Second-order bounds on the dipole moment μ_z of HSN

HSN lies in the yz plane, with z pointing from S to N and H on the +y side. It has S–H = 1.44 Å, S–N = 1.51 Å and ∠HSN = 111°. Ĥ is the Coulomb Hamiltonian of 12 electrons (12 more are frozen) in 9 orbitals: 6a′² 7a′² 8a′² 9a′² 2a″² 10a′² of Hartree–Fock (RHF) in cc-pVDZ, and the 3 virtual combinations closest to the STO-3G space. Its rounded integrals define a finite-basis problem, not the continuum one. Energies are in Eh, with totals counted from E(RHF) = −452.445 Eh. The Fock levels are 6a′ −1.218 (53% on N), 7a′ −0.843 (55% on S), 8a′ −0.600 (44% on S), 9a′ −0.525 (64% on N), 2a″ −0.481 (75% on S), 10a′ −0.381 (65% on N), 3a″ 0.152 (75% on N), 11a′ 0.335 (48% on S) and 12a′ 0.525 (56% on S). Percentages are uncertified weights of orbitals on atoms and, below, of vectors in excitations i → a of the RHF determinant (only the largest are listed).

ψ is the lowest of 1316 ¹A′ states (in Cs), and A is the dipole moment μ_z, Σqz over all charges q, about the centre of nuclear charge (in D). Operators are projected on these states. Enclose ⟨A⟩ in ψ with a width quadratic in the error of the trial states φ: the normalized Møller–Plesset wavefunctions through a given order. A sharp floor under the second level may be used. Bounds are rounded outwards. Widths are taken from the printed bounds; other table entries, intermediate steps and diagnostics use unrounded values.

As exceptions, shares of the width and ratios quoted in the text come from the printed numbers. The bound s on the sine of φ's angle to ψ is rounded up.

The one-electron matrix of A has the rounded eigenvalues −7.2, −5.13, −4.94, −3.62, 0.11, 1.8, 2.06, 4.57, 4.67, and the frozen electrons add 9.64. Filling the unrounded ones from either end with 6 pairs gives A₋ = −28.4 ≤ A ≤ A₊ = 28.8. The second ¹A′ level (76% 10a′² → 3a″²), rounded down, is β = 0.161. A verified Cholesky factorization of Ĥ − β plus a rank-one term proves that only ψ lies below it (this step needs the whole matrix, and is not timed below). Let E and a be the means in φ, r = (Ĥ − E)φ, σ = ‖r‖ and f = (A − a)φ. By Temple and Eckart, the sine of φ's angle to ψ is at most s = σ/√(σ² + (β − E)²).

For x ⊥ φ, subtracting [Ĥ, |x⟩⟨φ| − |φ⟩⟨x|] from A leaves ⟨A⟩ unchanged since ψ is an eigenstate (the hypervirial theorem). In φ, the mean becomes a′ = a − 2⟨r, x⟩ and the spread ρ = ‖f − Kx‖, where K is Ĥ − E projected off φ. Splitting ψ along and across φ then puts ⟨A⟩ between a′ ∓ 2sρ + s²(A∓ − a′ ∓ 2σ‖x‖), and solving Kx ≈ f removes the term linear in s.

Order 6 has E = −0.0955 and σ = 0.006701, so s = 0.006701/√(0.006701² + 0.2565²) ≈ 0.0262. It has a = −2.6694, ‖f‖ = 5.659 and ⟨r, f⟩ = −0.000759. On f, K has mean 0.73834 and root mean square 0.77398, so the best multiple is x = (0.73834/0.77398²) f = 1.23 f, with ρ = 5.659×√(1 − (0.73834/0.77398)²) ≈ 1.70. With x minimizing ρ among m vectors f, Kf, …:
m | ms | ρ | ‖x‖ | a′ | 2sρ | lower | upper
0 | – | 5.66 | 0 | −2.6694 | 0.296 | −2.99 | −2.35
1 | 3 | 1.70 | 6.97 | −2.6675 | 0.0887 | −2.78 | −2.55
2 | 8 | 0.825 | 8.20 | −2.6680 | 0.0431 | −2.73 | −2.60
4 | 13 | 0.361 | 8.82 | −2.6684 | 0.0188 | −2.705 | −2.628
8 | 19 | 0.0488 | 9.08 | −2.6695 | 0.00255 | −2.690 | −2.645
16 | 28 | 0.00146 | 9.09 | −2.6701 | 7.63×10⁻⁵ | −2.688 | −2.648
32 | 42 | 3.77×10⁻⁷ | 9.09 | −2.6701 | 1.97×10⁻⁸ | −2.688 | −2.648

At m = 8 the bounds are −2.6695 − 0.00255 − 0.000682×(25.73 + 0.12) and −2.6695 + 0.00255 + 0.000682×(31.47 + 0.12). The two terms in ρ are then 11% of the width, against 92% at m = 0. The last x is 51% 2a″ → 3a″, 23% 10a′ → 11a′ and 8.8% 9a′ → 12a′, and its largest contributions to a′ − a are −0.0060 (2a″ → 3a″), 0.0042 (10a′ → 11a′) and 0.0027 (2a″ 10a′ → 3a″ 11a′).

Diagonalization gives −2.6699, from which these errors are counted. Each row uses the first m within 15% of its best width, and the last column divides its width by 0.194, the distance from RHF's −2.476 to the uncertified true −2.670 (A₋ or A₊ marks a bound no better than that):
φ | dimension | σ | s | error of a | of the last a′ | width at m = 0 | m used | lower | upper | relative width
RHF | 1 | 0.365 | 0.916 | 0.19 | −0.36 | 57 | 0 | A₋ | A₊ | 290
order 1 | 106 | 0.140 | 0.504 | 0.17 | −0.065 | 27 | 4 | −11 | 7 | 93
order 2 | 891 | 0.0620 | 0.239 | 0.017 | −0.016 | 8.8 | 8 | −4.3 | −0.7 | 19
order 3 | 1316 | 0.0328 | 0.128 | 0.013 | −0.0054 | 3.9 | 8 | −3.12 | −2.13 | 5.1
order 4 | 1316 | 0.0190 | 0.0738 | 0.0084 | −0.0017 | 2.1 | 8 | −2.83 | −2.48 | 1.8
order 6 | 1316 | 0.00670 | 0.0262 | 0.00055 | −0.00018 | 0.64 | 8 | −2.690 | −2.645 | 0.23
order 8 | 1316 | 0.00236 | 0.00919 | −0.00082 | −1.7×10⁻⁵ | 0.22 | 16 | −2.6722 | −2.6672 | 0.026

For RHF the commutator gains less than 15%. From order 1 to order 8, s falls 55-fold, the plain width 120-fold and the corrected one 3600-fold. The RHF value, −2.47606, is first excluded by order 4, and order 8 proves that correlation in this space lowers ⟨A⟩ by 0.1911 to 0.1962 D. ⟨A⟩ is negative, as order 2 is the first to prove. Of the uncertified shift, −0.194, changes of occupation (chiefly 2a″ −0.069, 10a′ −0.038, 3a″ +0.085, 11a′ +0.057 and 12a′ +0.033) supply −0.006. The other −0.188 is off-diagonal, A_pq times the density matrix, with its largest terms from 2a″–3a″ (2×3.04×(−0.135) ≈ −0.82), 10a′–11a′ (2×2.01×0.0971 ≈ 0.39) and 9a′–12a′ (2×2.59×0.0268 ≈ 0.14).

Changing S–N from 1.51 Å, with new orbitals, order 8 gives:
S–N | RHF | range | s | m | ρ | a′ | lower | upper
1.30 Å | −2.5 | [−24.5, 26.7] | 0.0018 | 16 | 0.00019 | −2.47313 | −2.47321 | −2.47304
1.80 Å | −1.74 | [−33.2, 32.4] | 0.057 | 8 | 0.12 | −2.31 | −2.43 | −2.18
2.00 Å | −1.13 | [−36.3, 35.1] | 0.37 | 4 | 0.88 | −2 | −8 | 4
2.40 Å | −0.4 | [−42.1, 40.8] | 0.97 | 0 | 6.2 | −1 | A₋ | A₊